Two strictly correlated electrons in a double dot

In continuous three-dimensional space, the density ρ is a sum of normalized Gaussians ∝ exp(−a|r − R|²) with centres R on the z axis: weight 1.5 with a = 1 at z = 0 and weight 0.5 with a = 2 at z = 2. At distance d the two electrons repel with 1/d. V is the least mean repulsion of any plan, a joint distribution of their positions with density ρ.

Bounds on V are rounded outwards (lower ones down, upper ones up). Percentages come from the printed numbers.

Let s be the distance from the z axis. Each electron has ⟨z⟩ = 0.5, a variance of 1.188 in z, and ⟨s²⟩ = 0.8750. The mean d² is at most 4(1.188 + 0.8750), which would need a fixed centre of mass. As 1/d is falling and convex in d², V ≥ 0.348, which misses by 8.4% of V (in percentages, the best upper bound below stands for V). Independent electrons would repel by 0.703 (uncertified).

Putting them on opposite sides of the axis keeps ρ and maximizes d² = (z − z′)² + (s + s′)², which leaves a transport problem in the half-plane of (z, s). On a mesh, a plan that pairs cells gives an upper bound. A bilinear Kantorovich potential with u(r) + u(r′) ≤ 1/d everywhere gives V ≥ ∫ρu. Both allow for the curvature of 1/d, at most 2/d³, inside the cells, and for the density beyond the mesh.
cells | V ≥ | V ≤ | gap/V | time
18×6 | 0.338 | 0.386 | 13% | 0.1 s
30×10 | 0.3699 | 0.3816 | 3.1% | 0.3 s
48×16 | 0.3770 | 0.3804 | 0.90% | 1 s
72×24 | 0.37872 | 0.37990 | 0.31% | 13 s
108×36 | 0.37924 | 0.37972 | 0.13% | 110 s

Moving the dots, with their shapes fixed (72×24 cells):
centres | V ≥ | V ≤
0, 0.5 | 0.4686 | 0.4704
0, 1 | 0.4425 | 0.4441
0, 3 | 0.3306 | 0.3317

The rest is uncertified, from the finest mesh. For an electron at a given z, the table has the density per unit length, the mean number to its left, its partner's mean position and distance, u on and off the axis, and half the Hartree potential on the axis, which an independent partner would give. Only the potentials' slopes are comparable.
z | per length | number to the left | partner's z | distance | u, s = 0 | u, s = 0.8 | ½v_H
−1 | 0.31 | 0.12 | 1.2 | 2.7 | 0.177 | 0.152 | 0.72
−0.5 | 0.66 | 0.36 | 1.5 | 2.6 | 0.241 | 0.211 | 0.88
0 | 0.85 | 0.75 | 1.4 | 2.6 | 0.306 | 0.264 | 0.97
0.5 | 0.66 | 1.14 | −0.4 | 2.5 | 0.351 | 0.270 | 0.95
1 | 0.37 | 1.39 | −0.6 | 2.6 | 0.287 | 0.231 | 0.87
1.5 | 0.33 | 1.55 | −0.6 | 2.7 | 0.219 | 0.178 | 0.82
2 | 0.41 | 1.75 | −0.4 | 2.7 | 0.154 | 0.122 | 0.77
2.5 | 0.24 | 1.92 | −0.1 | 2.8 | 0.090 | 0.065 | 0.64

The plan has a correlation coefficient of −0.62 along the axis and −0.80 across it. Its mean d² is 6.9971, against the limit of 8.25, and d has mean 2.6415 and spread 0.14. With 1.39 electrons below z = 1, both lie on one side of it with probability 0.39; the least possible is 0.39, and independence gives 0.58.